The Neumann gap of a polyomino of 26 squares

· · · · · · A ·
· · · B · · C D
E · F G · H I ·
J · K L M N O ·
P Q R S T U V ·
· W · X Y Z · ·

With ∂ψ/∂n = 0 on the boundary of these 26 unit squares, the continuum −∇² has λ₁ = 0. Bound λ₂. Where is its eigenfunction steepest?

Bounds are rounded outwards (lower ones down, upper ones up). Widths come from the printed bounds.

Let m be the mean of ψ on a square. Over adjacent pairs, Σ(m − m′)² ≤ ∫|∇ψ|², and the variance within the squares is at most ∫|∇ψ|²/π². Adding the variances between and within them gives 1/λ₂ ≤ 1/a + 1/π², where a is the gap of the squares' graph Laplacian.

Dropping FK, IO, RS, ST, TU, UV, XY and YZ leaves a tree. Join every pair of squares by its path. By Cauchy–Schwarz, 26/a is at most the largest total length of the paths through one link.

link | smaller side | sizes | each side's summed distances to it | total length
LM | BEFGJKLPQRSWX | 13, 13 | 33, 33 | 13×13 + 13×33 + 13×33 = 1027
MN | ACDHINOUVZ | 10, 16 | 20, 49 | 10×16 + 16×20 + 10×49 = 970
KL | EJKPQRW | 7, 19 | 18, 54 | 7×19 + 19×18 + 7×54 = 853
KR | EJPQRW | 6, 20 | 12, 73 | 6×20 + 20×12 + 6×73 = 798
QR | EJPQW | 5, 21 | 7, 93 | 5×21 + 21×7 + 5×93 = 717
HN | ACDHI | 5, 21 | 9, 71 | 5×21 + 21×9 + 5×71 = 649
HI | ACDI | 4, 22 | 5, 92 | 4×22 + 22×5 + 4×92 = 566
PQ | EJP | 3, 23 | 3, 115 | 3×23 + 23×3 + 3×115 = 483
CI | ACD | 3, 23 | 2, 114 | 3×23 + 23×2 + 3×114 = 457
JP | EJ | 2, 24 | 1, 138 | 2×24 + 24×1 + 2×138 = 348
GL | BFG | 3, 23 | 2, 74 | 3×23 + 23×2 + 3×74 = 337
NO | OV | 2, 24 | 1, 82 | 2×24 + 24×1 + 2×82 = 236
NU | UZ | 2, 24 | 1, 82 | 2×24 + 24×1 + 2×82 = 236
LS | SX | 2, 24 | 1, 76 | 2×24 + 24×1 + 2×76 = 224
MT | TY | 2, 24 | 1, 76 | 2×24 + 24×1 + 2×76 = 224
EJ | E | 1, 25 | 0, 162 | 25 + 162 = 187
AC | A | 1, 25 | 0, 138 | 25 + 138 = 163
CD | D | 1, 25 | 0, 138 | 25 + 138 = 163
QW | W | 1, 25 | 0, 120 | 25 + 120 = 145
OV | V | 1, 25 | 0, 106 | 25 + 106 = 131
UZ | Z | 1, 25 | 0, 106 | 25 + 106 = 131
SX | X | 1, 25 | 0, 100 | 25 + 100 = 125
TY | Y | 1, 25 | 0, 100 | 25 + 100 = 125
BG | B | 1, 25 | 0, 98 | 25 + 98 = 123
FG | F | 1, 25 | 0, 98 | 25 + 98 = 123

So a ≥ 2/79 and λ₂ ≥ 0.0252. The full Laplacian has the diagonal (1, 1, 3, 1, 1, 2, 3, 2, 3, 2, 3, 4, 3, 4, 3, 2, 3, 3, 4, 4, 4, 2, 1, 2, 3, 2). With 0.0795 taken off it, the pivots are 0.921, 0.921, 1.83, 0.375, 0.921, 1.92, 1.31, 1.92, 1.06, 0.834, 2.19, 2.27, 2.48, 2.74, 1.17, 0.722, 1.53, 1.59, 2.25, 2.61, 2.58, 0.018, −3.97, 1.90, 2.08, 0.0058. Only W's is negative, so a > 0.0795 and λ₂ ≥ 0.0788. From above, try a bilinear ψ with these corner values:

  ·   ·   ·   ·   ·   · −18 −18   ·
  ·   ·   ·   3   3   · −17 −17 −17
 24  24   4   3   3 −10 −13 −15 −17
 23  23   4   3   0  −7 −10 −11   ·
 20  18   8   4  −1  −5  −8  −9   ·
 19  16  12   3  −1  −4  −6  −8   ·
  ·  14  15   0  −1  −3  −4   ·   ·

Summed from A to Z, ∫|∇ψ|² = (6 + 0 + 64 + 16 + 6 + 6 + 36 + 108 + 88 + 106 + 84 + 100 + 192 + 78 + 30 + 52 + 336 + 292 + 124 + 76 + 52 + 28 + 40 + 60 + 40 + 28)/6 = 1024/3, ∫ψ² = (11028 + 324 + 8680 + 9808 + 19884 + 444 + 198 + 3654 + 5446 + 15928 + 852 + 130 + 474 + 2064 + 3264 + 12016 + 6720 + 1780 + 118 + 310 + 1216 + 2176 + 7324 + 30 + 202 + 664)/36 = 57367/18 and ∫ψ = −1. Without its mean, ψ gives λ₂ ≤ 0.108. On triangles of diameter h, Crouzeix–Raviart elements with Liu's correction, and conforming linear ones, give these lower and upper bounds:

h | edges | lower | upper | width/upper | time
1 | 175 | 0.085 | 0.109 | 22% | 10 ms
1/2 | 662 | 0.0919 | 0.1014 | 9.4% | 30 ms
1/4 | 2572 | 0.0946 | 0.0984 | 3.9% | 60 ms
1/8 | 10136 | 0.0957 | 0.0973 | 1.6% | 0.4 s (also bounding λ₃ to λ₆)

As the last mesh also gives λ₃ ≥ 0.200, the level is simple. An accurate trial state spends these percentages of its kinetic energy in each square, uncertified:

 ·  ·  ·  ·  ·  · <1  ·
 ·  ·  · <1  ·  ·  3  1
 1  · <1  1  ·  4  5  ·
 4  ·  4  5  9  5  2  ·
 5 15 16  6  4  3  1  ·
 ·  1  ·  2  2  1  ·  ·

M, Q and R take 40% of it, on 12% of the area.